Raising a lower bound one Pauli string at a time: 8 electrons in 6 orbitals of the cyanate ion with its N–C bond stretched to 1.35 Å

The cyanate ion (CNO⁻, SMILES N#C[O-]), with its N–C bond stretched from 1.17 to 1.35 Å. It lies along z. Bond lengths in Å: C–O 1.21. We keep 8 electrons in 6 localized RHF/cc-pVDZ orbitals, and freeze the other 14. Filled in the mean field: 1 = px(O), 2 = σ(N–C), 3 = πx(N–C), 4 = πy(N–C). Empty: 5 = πx*(N–C–O), 6 = σ*(N–C).

We keep only the states in which each of the orbital pairs (2, 6) and (3, 5) holds one up and one down electron. Orbitals 1 and 4 stay full. Each electron is then a qubit, which is 0 in the first orbital of its pair and 1 in the second. Qubits 1 and 2 are the pairs' up electrons, and 3 and 4 their down electrons. Leaving out states can only raise the energy, so a lower bound for these qubits is not one for the whole active space. In Pauli strings, with rounded coefficients in millihartree and without its constant or any very small terms, H is defined as the average of this sum and its image under the exchange of qubits 1 ↔ 3 and 2 ↔ 4:
−96 X1 − 1192 Z1 − 32 X2 − 393 Z2 + 147 X1X2 + 59 X1Z2 − 20 Y1Y2 − 24 Z1X2 − 24 Z1Z2 + 163 X1X3 − 47 X1Z3 + 18 Z1Z3 + 219 X1X4 + 84 X1Z4 − 40 Z1X4 + 124 X2X4 + 96 X2Z4 + 29 Z2Z4

E₀ is the lowest eigenvalue of this H. Its energy is linear in the moments, the expectation values of Pauli strings. As H is real, we can take the state to be real, so that strings with an odd number of Y's have moment zero. We also average the state over the exchange, so that a string and its image have the same moment. Minimizing ⟨H⟩ over all values of the moments that meet a chosen set of necessary conditions is a semidefinite program, and gives a lower bound (the moment or sum-of-squares hierarchy, or bootstrap).

The conditions that we impose are:
- Box bounds: every moment is within ±1.
- The square O†O has ⟨O†O⟩ ≥ 0 for every real combination O of the operators in a chosen basis, so that their moment matrix ⟨A†B⟩ is positive semidefinite. The basis can hold 1 and any string on one or two qubits, times i if it has an odd number of Y's. Products follow from X² = Y² = Z² = 1, XY = iZ, YZ = iX and ZX = iY. A moment enters the program when it first appears in H or in a condition, so a larger basis can bring new unknowns. So we test a candidate on the known part of its matrix, leaving out the operators whose products with it are new moments.

This H is small enough to diagonalize, so we do that first. To make a trial state, we take the main kets of the exact lowest state, and optimize and round their amplitudes. This trial state, which we don't normalize, gives an upper bound. Its kets give the qubits in order, with Z = 1 on 0 and Z = −1 on 1.
ψ = 200|0000⟩ − 28|0101⟩ − 12|1010⟩ − 12|0110⟩ − 12|1001⟩ − 8|0100⟩ − 8|0001⟩ − 6|1100⟩ − 6|0011⟩ + 3|1111⟩ + 2|1000⟩ + 2|0010⟩ − 2|1101⟩ − 2|0111⟩
Its energy is U ≈ −1607.316, and its correlation energy, counted from its first ket, is 45. By the gap we mean U minus the lower bound, and by a gain or loss a rise or fall of the lower bound. We also use E₀ to judge our progress and decide when to stop.

We start with these operators in the basis:
Basis: 1, X1, iY1, Z1, X2, iY2, Z2, X3, iY3, Z3, X4, iY4, Z4
The bound is then −1614.83.

At each step we look for single operators or small groups that would rule out the current minimizer, and shortlist them, mainly by cheap estimates that use ψ. We try each candidate by solving again, and keep the one that raises the bound most per operator. Those that we show or work through are picked afterwards: the winner, and a sample that favours large gains and violations. Choices are made before rounding, and ties or very near ties are broken arbitrarily. Gains, losses and computed bounds follow from the rounded gaps, so a very small gain or loss shows as zero. Moments, matrix entries, weights and other diagnostics are each rounded from unrounded values, so they can disagree in the last digits, or show as zero when small. Numbers are computed in floating point unless they are called proved. Proved bounds are rounded outwards, and the windows between them come from the printed numbers, as do percentages. By the minimizer we mean the optimal moments, taken near their analytic centre if they aren't unique.

The dual solution is a certificate: it writes ⟨H⟩ as the bound plus nonnegative terms, such as weighted squares. A term's slack is its value in ψ, so the slacks add up to the gap and show where the bound, or ψ, falls short. In a tight certificate, an operator's square can therefore have a large weight only if the operator nearly annihilates ψ. A certificate's split into squares isn't unique, so squares that we quote in different places can come from different splits. If a square averages to −v at the minimizer, forcing it up to zero should raise the bound by about kv²/2, where k is its stiffness. A new operator often gains more than that, since it allows other squares too. One extra solve gives the stiffness of every square: 1/k = gᵀ(∇²Φ)⁻¹g, where g is the gradient of that average with respect to the independent moments, and Φ = −μ Σ log det is the interior-point solver's barrier, summed over the blocks and scalar inequalities, at the central path's point with μ = gap/200.

Step 1. The gap is 7.51. We try 51 candidates, and show 7.
Terms with most slack, taking at most one from each block: the square of X2 + X4 + 0.76 Z2 − 1.14 + … with weight 26 has 4.1.
add | lowest eigenvector of the enlarged matrix | eigenvalue −v | eigenvector's square in ψ | k | kv²/2 | gain
iZ1Y3 | 0.8 iY3 + 0.5 X3 − 0.4 iZ1Y3 + 0.1 X1 + … | −0.018 | 0.0030 | 25000 | 4.1 | 1.90
Y1Y4 | 0.5 Z1 + 0.3 Z4 + 0.1 Y1Y4 − 0.8 + … | −0.012 | 0.011 | 32000 | 2.3 | 1.02
iY1Z4 | 0.7 iY1 + 0.5 X1 − 0.3 iY1Z4 + 0.2 X4 + … | −0.019 | 0.0060 | 26000 | 4.7 | 2.47
iX2Y4 | 0.5 Z2 + 0.5 Z4 + 0.3 iX2Y4 − 0.3 + … | −0.14 | 0.014 | 690 | 6.8 | 5.39
iY2X4 | 0.5 Z4 + 0.5 Z2 + 0.3 iY2X4 − 0.3 + … | −0.14 | 0.014 | 690 | 6.8 | 5.39
iY2Z4 | 0.7 iY2 + 0.4 X2 − 0.4 iY2Z4 + 0.3 X4 + … | −0.091 | 0.011 | 1500 | 6.2 | 5.50
iZ2Y4 | 0.7 iY4 + 0.4 X4 − 0.4 iZ2Y4 + 0.3 X2 + … | −0.091 | 0.011 | 1500 | 6.2 | 5.50
We keep iY2Z4.

Step 2. The gap is 2.012. We try 51 candidates, and show 10.
Terms with most slack: the square of X2 + 0.92 X4 + 0.75 iY2 + 0.7 + … with weight 34 has 1.1.
The off-diagonal moments that lower the minimizer's energy most, relative to ψ, are ⟨X1X3⟩ = −0.124 (−0.113 in ψ; coefficient 163 in ⟨H⟩, counting every term with this moment), ⟨X1X4⟩ = −0.114 (−0.106 in ψ; coefficient 219 in ⟨H⟩) and ⟨X2Z4⟩ = −0.097 (−0.092 in ψ; coefficient 96 in ⟨H⟩).
The minimizer has ⟨Z1Z3⟩ = 0.927 (0.98 in ψ) and ⟨Z1⟩ = 0.981. For O = X3 + iY3 − Z1X3 − iZ1Y3,
⟨O†O⟩ = 4 − 8⟨Z1⟩ + 4⟨Z1Z3⟩ = 4.000 − 7.848 + 3.708 = −0.140, against 0.059 in ψ.
Adding Z1X3 and iZ1Y3 would bring in 7 new moments, and give the enlarged matrix the lowest eigenvalue −0.052, whose eigenvector's square has stiffness 2000, which suggests a gain of 2.7, except that a gain can't exceed the gap. They gain 0.830, and separately they gain 0.667 and 0.821.
Other candidates:
add | eigenvector | −v | in ψ | k | kv²/2 | gain
X1Z3, iY1Z3 | 0.5 iY1 − 0.5 iY1Z3 + 0.5 X1 − 0.5 X1Z3 + … | −0.052 | 0.0003 | 2000 | 2.7 | 0.828
iY1Z3 | 0.8 iY1 + 0.5 X1 − 0.4 iY1Z3 + 0.1 X3 + … | −0.016 | 0.0020 | 17000 | 2.2 | 0.821
iZ1Y3 | 0.8 iY3 + 0.5 X3 − 0.4 iZ1Y3 + 0.1 X1 + … | −0.016 | 0.0020 | 17000 | 2.2 | 0.821
Z1Z3 | 0.5 Z1 + 0.5 Z3 − 0.5 Z1Z3 − 0.5 | −0.035 | 0.015 | 2800 | 1.7 | 0.391
X1Z4 | 0.7 X1 + 0.5 iY1 − 0.2 iY2Z4 − 0.2 X1Z4 + … | −0.0035 | 0.0020 | 18000 | 0.11 | 0.178
iY1Z4 | 0.5 iY1 + 0.4 iY2Z4 + 0.3 Z2 − 0.3 iY1Z4 + … | −0.0084 | 0.0044 | 18000 | 0.64 | 0.899
iY2X3 | 0.5 Z2 − 0.5 Z4 + 0.5 Z3 + 0.1 iY2X3 + … | −0.014 | 0.0082 | 5900 | 0.58 | 0.764
iY2Z3 | 0.6 iY2Z4 − 0.5 iY2Z3 + 0.4 X2 + 0.4 iY2 + … | −0.015 | 0.0082 | 7600 | 0.86 | 0.551
Z2Z4 | 0.5 X4 + 0.5 iY2 + 0.4 iY4 + 0.2 Z2Z4 + … | −0.0018 | 0.00047 | 74000 | 0.12 | 0.249
We keep iY1Z4. To see why iY1Z4 and iY1 go together, note that iY1Z4|0000⟩ = iY1|0000⟩. So this ket of ψ is annihilated by iY1Z4 − iY1. Its square averages to 0.10 in ψ, against 1.0 for iY1Z4 alone. The new certificate has iY1Z4 in the square of iY4 + 0.92 X4 − 0.74 iY2 + 0.6 iY1 − 0.43 Z1 − 0.41 iY1Z4 + …, with weight 61, and its cross terms with iY1Z4 supply 22 of the coefficient 84 of ⟨X1Z4⟩ in ⟨H⟩.

Step 3. The gap is 1.113. We try 49 candidates, and show 7.
The minimizer has ⟨Z1Z3⟩ = 0.946 (0.98 in ψ), ⟨Z1⟩ = 0.9821, ⟨X1X3⟩ = −0.124 and ⟨Y1Y3⟩ = 0.140. For O = Z3 + 0.9 Z1 + 0.3 iY1X3 − 1.9,
⟨O†O⟩ = 5.51 + 1.8⟨Z1Z3⟩ − 0.6⟨Y1Y3⟩ − 7.22⟨Z1⟩ + 0.54⟨X1X3⟩ = 5.510 + 1.703 − 0.084 − 7.091 − 0.067 = −0.029, against 0.039 in ψ.
Adding iY1X3 would bring in the new moments ⟨X1Y2Y3⟩, ⟨Y1Y2X3⟩ and ⟨Y1Y2X3Z4⟩, and give eigenvalue −0.010 and stiffness 7800, so we expect 0.39. It gains 0.338.
Other candidates:
add | eigenvector | −v | in ψ | k | kv²/2 | gain
X1Z3 | 0.8 X1 + 0.5 iY1 − 0.3 X1Z3 − 0.2 iY3 + … | −0.0087 | 0.0029 | 5700 | 0.22 | 0.297
X1Z3, iY1Z3 | 0.5 iY1 − 0.5 iY1Z3 + 0.5 X1 − 0.5 X1Z3 + … | −0.035 | 0.0003 | 610 | 0.37 | 0.591
Y1Y3 | 0.5 Z1 + 0.5 Z3 + 0.1 Y1Y3 − 0.7 + … | −0.012 | 0.0057 | 9700 | 0.70 | 0.568
Y1Y3, Z1Z3 | 0.5 Z1 + 0.5 Z3 − 0.5 Z1Z3 − 0.5 + … | −0.035 | 0.0004 | 620 | 0.38 | 0.568
Z1Z3 | 0.5 Z1 + 0.5 Z3 − 0.5 Z1Z3 − 0.5 + … | −0.018 | 0.015 | 670 | 0.11 | 0.081
Z2Z4 | 0.6 iY2 + 0.5 X4 + 0.4 X2 + 0.2 Z2Z4 + … | −0.00078 | 0.00017 | 69000 | 0.021 | 0.055
We keep Y1Y3.

Step 4. The gap is 0.545. We try 46 candidates, and show 9.
Terms with most slack: the square of iY1 + 0.96 X1 + 0.68 X4 + 0.48 iY4 + … with weight 204 has 0.27.
add | eigenvector | −v | in ψ | k | kv²/2 | gain
iX1Y2, iY2X3 | 0.7 iY2 + 0.5 X2 + 0.2 Z4 − 0.2 iY2Z4 + … | −0.00057 | 0.0010 | 150000 | 0.024 | 0.055
X1Z3 | 0.7 iY1 + 0.6 X1 + 0.3 X3 + 0.2 X1Z3 + … | −0.00022 | 0.00047 | 22000 | 0.001 | 0.001
Y2Y3 | 0.5 Z3 − 0.3 iY2 + 0.1 Y2Y3 − 0.6 + … | −0.0011 | 0.00074 | 10000 | 0.006 | 0.021
iZ2Y3 | 0.6 iY2 + 0.5 X2 + 0.5 X4 − 0.07 iZ2Y3 + … | −0.00024 | 0.00075 | 3600000 | 0.10 | 0.039
X2X4 | 0.5 iY2 + 0.5 X4 + 0.5 X2 − 0.08 X2X4 + … | −0.00081 | 0.00018 | 49000 | 0.016 | 0.031
iX2Y4 | 0.5 Z2 − 0.5 Z3 − 0.5 Z1 + 0.2 iX2Y4 + … | −0.0079 | 0.00031 | 1800 | 0.056 | 0.181
iY2X4 | 0.5 Z4 − 0.5 Z1 − 0.4 Z3 + 0.2 iY2X4 + … | −0.0080 | 0.00027 | 1800 | 0.058 | 0.200
iZ2Y4 | 0.6 iY4 + 0.5 X4 + 0.4 X2 − 0.2 iZ2Y4 + … | −0.00027 | 0.00075 | 2700000 | 0.10 | 0.054
iY3X4 | 0.6 X1 + 0.6 iY1 − 0.3 iY4 + 0.019 iY3X4 + … | −0.00023 | 0.00068 | 820000 | 0.022 | 0.048
We keep iY2X4. The new certificate has iY2X4 in the square of X4 + 0.92 iY4 + 0.41 X2 + 0.14 iY2X4 + …, with weight 103.

Step 5. The gap is 0.345. We try 46 candidates, and show 6.
Terms with most slack: the square of X1 + 0.98 iY1 + 0.33 X4 + 0.32 X3 + … with weight 416 has 0.20.
add | eigenvector | −v | in ψ | k | kv²/2 | gain
iY1X3 | 0.4 Y1Y3 − 0.4 iY1X3 + 0.3 Z1 + 0.3 X3 + … | −0.0013 | 0.00089 | 48000 | 0.041 | 0.042
Z1X3, iZ1Y3 | 0.5 iY3 − 0.5 iZ1Y3 + 0.5 X3 − 0.5 Z1X3 + … | −0.0056 | 0.00025 | 2800 | 0.044 | 0.181
iZ1Y3 | 0.7 iY3 + 0.5 X3 + 0.3 X1 − 0.2 iZ1Y3 + … | −0.0013 | 0.00039 | 46000 | 0.039 | 0.140
Z1Z3 | 0.5 Z1 + 0.5 Z3 − 0.5 Z1Z3 − 0.5 + … | −0.0055 | 0.00028 | 2900 | 0.044 | 0.028
iX2Y4 | 0.5 Z2 − 0.5 Z4 + 0.4 iX2Y4 − 0.4 iY2X4 + … | −0.0036 | 0.00008 | 12000 | 0.078 | 0.065
iY3Z4 | 0.5 iY2Z4 + 0.5 X2 + 0.4 iY3 − 0.1 iY3Z4 + … | −0.0012 | 0.00067 | 40000 | 0.029 | 0.082
We keep iZ1Y3. The new certificate has iZ1Y3 in the square of X1 + 0.99 iY1 + 0.13 X4 − 0.1 iZ1Y3 + …, with weight 504.

Step 6. The gap is 0.205. We try 44 candidates, and show 9.
Terms with most slack: the square of X4 + 0.99 X1 + 0.94 iY1 + 0.81 iY4 + … with weight 165 has 0.11.
add | eigenvector | −v | in ψ | k | kv²/2 | gain
X1Z3 | 0.6 iY1 + 0.5 X3 + 0.4 X1Z3 + 0.4 iZ1Y3 + … | −0.0022 | 0.0011 | 50000 | 0.12 | 0.045
iY1Z3 | 0.5 X3 − 0.5 X1 − 0.4 iY1Z3 + 0.4 iZ1Y3 + … | −0.0024 | 0.00094 | 19000 | 0.055 | 0.042
Z1X3 | 0.5 iY3 + 0.5 Z1X3 + 0.5 X3 + 0.5 iZ1Y3 + … | −0.0033 | 0.00009 | 46000 | 0.25 | 0.041
iX1Y4, iY1X4 | 0.5 Z3 − 0.4 Z1 − 0.3 Z2 + 0.3 + … | −0.0016 | 0.00055 | 55000 | 0.070 | 0.076
iY1X4 | 0.6 X3 + 0.5 iY3 + 0.4 Z4 + 0.04 iY1X4 + … | −0.00029 | 0.00052 | 180000 | 0.008 | 0.046
Y2Y4 | 0.5 iY2Z4 + 0.4 X2 − 0.3 iY2X4 + 0.3 Y2Y4 + … | −0.00028 | 0.0017 | 14000 | 0.001 | 0.002
iY3X4 | 0.6 iY1 + 0.5 X1 + 0.4 Z4 + 0.024 iY3X4 + … | −0.00027 | 0.00022 | 270000 | 0.010 | 0.031
iY3Z4 | 0.6 X2 + 0.5 iY2Z4 + 0.4 iZ1Y3 − 0.2 iY3Z4 + … | −0.0020 | 0.00072 | 12000 | 0.024 | 0.039
iZ3Y4 | 0.4 iY2Z4 + 0.4 iZ1Y3 + 0.4 X3 − 0.3 iZ3Y4 + … | −0.0027 | 0.00067 | 8600 | 0.031 | 0.025
We keep iY1X4.

With 6 operators added, the bound is −1607.475 and the gap is 0.159. We stop here, because little is left to gain in this way.

Putting every allowed operator into the basis would leave a gap of 0.077.

To see which of the first 5 choices still matter, we take each out of the final basis in turn:
operators | gain when added | loss if removed now
iY2Z4 | 5.50 | 0.019
iY1Z4 | 0.899 | 0.072
Y1Y3 | 0.568 | 0.064
iY2X4 | 0.200 | 0.206
iZ1Y3 | 0.140 | 0.126

The sum-of-squares certificate for the conditions that we chose, rounded to rational numbers and verified in exact arithmetic, proves E₀ ≥ −1607.476. These are some of its main squares:
weight | operator | slack
575 | X1 + 0.98 iY1 + 0.17 X4 + 0.14 X3 + … | 0.085
147 | X4 + 0.96 iY4 + 0.34 Z4 − 0.33 + … | 0.044
27 | X3 + 0.94 iY3 + 0.32 Z4 − 0.16 iY1 + … | 0.020
7.9 | Z4 − 0.61 Z1 − 0.48 Z3 + 0.37 iY2X4 + … | 0.005
2.4 | X2 + 0.58 iY2 + 0.44 iY2Z4 − 0.37 iY3 + … | 0.006
Note that X1|0000⟩ = −iY1|0000⟩. So this ket of ψ is annihilated by X1 + iY1. Its square averages to 0.033 in ψ, against 1.0 for X1 alone.
Note that X4|0000⟩ = −iY4|0000⟩. So this ket of ψ is annihilated by X4 + iY4. Its square averages to 0.10 in ψ, against 1.0 for X4 alone.
Note that X3|0000⟩ = −iY3|0000⟩. So this ket of ψ is annihilated by X3 + iY3. Its square averages to 0.033 in ψ, against 1.0 for X3 alone.

With the trial state, we have proved −1607.476 ≤ E₀ ≤ −1607.316, a window of 0.160, or 0.36% of ψ's correlation energy. Our earlier diagonalization gave E₀ ≈ −1607.393, so the lower bound is off by 0.083 and the upper by 0.077.